Three proposed lower bounds for masses 3/2, 1 and ∞ and charges −1, −3/4 and 12

In the 3D continuum (ħ = 1), three particles with masses 3/2, 1 and ∞ and charges −1, −3/4 and 12 have
H = p₁²/3 + p₂²/2 + 3/(4r₁₂) − 12/r₁₃ − 9/r₂₃.
E is the bottom of the spectrum, with particle 3 fixed.
Test these claims.
(a) Particle 1 has at least −108, and screens particle 2's attraction from 9 to 33/4, so E ≥ −108 − 1·(33/4)²/2.
(b) In the bare ground state ⟨r₁₂⟩ = 185/972, so Cauchy–Schwarz bounds 3/(4r₁₂) by (3/4)/(185/972) times its projector, and E ≥ −297/2 + (3/4)/(185/972).
(c) In exp(−18r₁₃ − 9r₂₃), H has a mean of −143.000 and a variance of 22.54. Free particles have energy 0, so by Temple's inequality E ≥ −143.000 − 22.54/143.000.

Final and intermediate bounds are rounded outwards (lower ones down, upper ones up) unless marked otherwise, with their coefficients rounded in the safe direction and a claim's variance up. Gaps come from the printed bounds.

1. A trial state. Any state's mean energy bounds E from above. Put r₁₂ = x + y, r₁₃ = x + z, r₂₃ = y + z, with volume r₁₂r₁₃r₂₃ dx dy dz. For the weight exp(−αx − βy − γz), let Π = αβγ. In units of 1/Π³, the overlap (the integral of 1) is 2(α + β + γ)(αβ + αγ + βγ) − 4Π, and the integral of 1/r₁₂ is 2α²β² + (α + β + γ)Π. By parts, ψ = e^(−F) has ⟨p²⟩ = ⟨∇²F⟩/2. Take ψ = exp(−13r₁₃/2 − 3r₂₃).
ψ² has (α, β, γ) = (13, 6, 19), Π = 1482 and overlap 2·38·439 − 4·1482 = 27436. 1/r₁₂ gives 2·78² + 56316 = 68484, 1/r₁₃ gives 2·247² + 56316 = 178334 and 1/r₂₃ gives 2·114² + 56316 = 82308.
Then p₁² gives (13/2)·178334 = 1159171 and p₂² gives 3·82308 = 246924. The kinetic energy is (1/3)·1159171 + (1/2)·246924 = 1529557/3 and the net attraction is −(3/4)·68484 + 12·178334 + 9·82308 = 2829417.
Multiplying the exponents by λ gives ⟨H⟩ ≤ 18.58334λ² − 103.1278λ. At λ ≈ 2.775, E ≤ −103.1278²/(4·18.58334) ≤ −143.076.

2. A bound that holds. Without 3/(4r₁₂) the ground state is exp(−18r₁₃ − 9r₂₃), at −108 − 81/2 = −297/2, and the next level is 243/8 higher. The bare ground state has ⟨r₁₂⟩ = 3/36 + 3/18 − (3·18² + 7·18·9 + 3·9²)/(2·27³) = 185/972, so by Cauchy–Schwarz 3/(4r₁₂) is at least (3/4)/(185/972) times its projector. That lifts this one state and leaves the next level where it is.
E ≥ −297/2 + min((3/4)/(185/972), 243/8) = −53487/370 ≥ −144.560.

3. The claims.
(a) comes to −142.032 (rounded down), and is false: the trial state lies at least 1.044 below it. By Newton's theorem 3/(4r₂₃) is the most that a spherical cloud can repel, so this is an upper bound.
(b) comes to −144.560 (rounded down), and is sound. States orthogonal to the bare one get no repulsion from the projector, and start 243/8 higher, which is at least (3/4)/(185/972) ≈ 3.941.
(c) comes to about −143.158, which the bounds here don't decide. The argument fails. Temple needs the rest of the spectrum to lie above 0, but a continuum already starts at −108.

Result: −144.560 ≤ E ≤ −143.076. Relative to the trial state's total binding, 143.076, the gaps are 1.0% (Bazley) and 1.0% (claim (b)).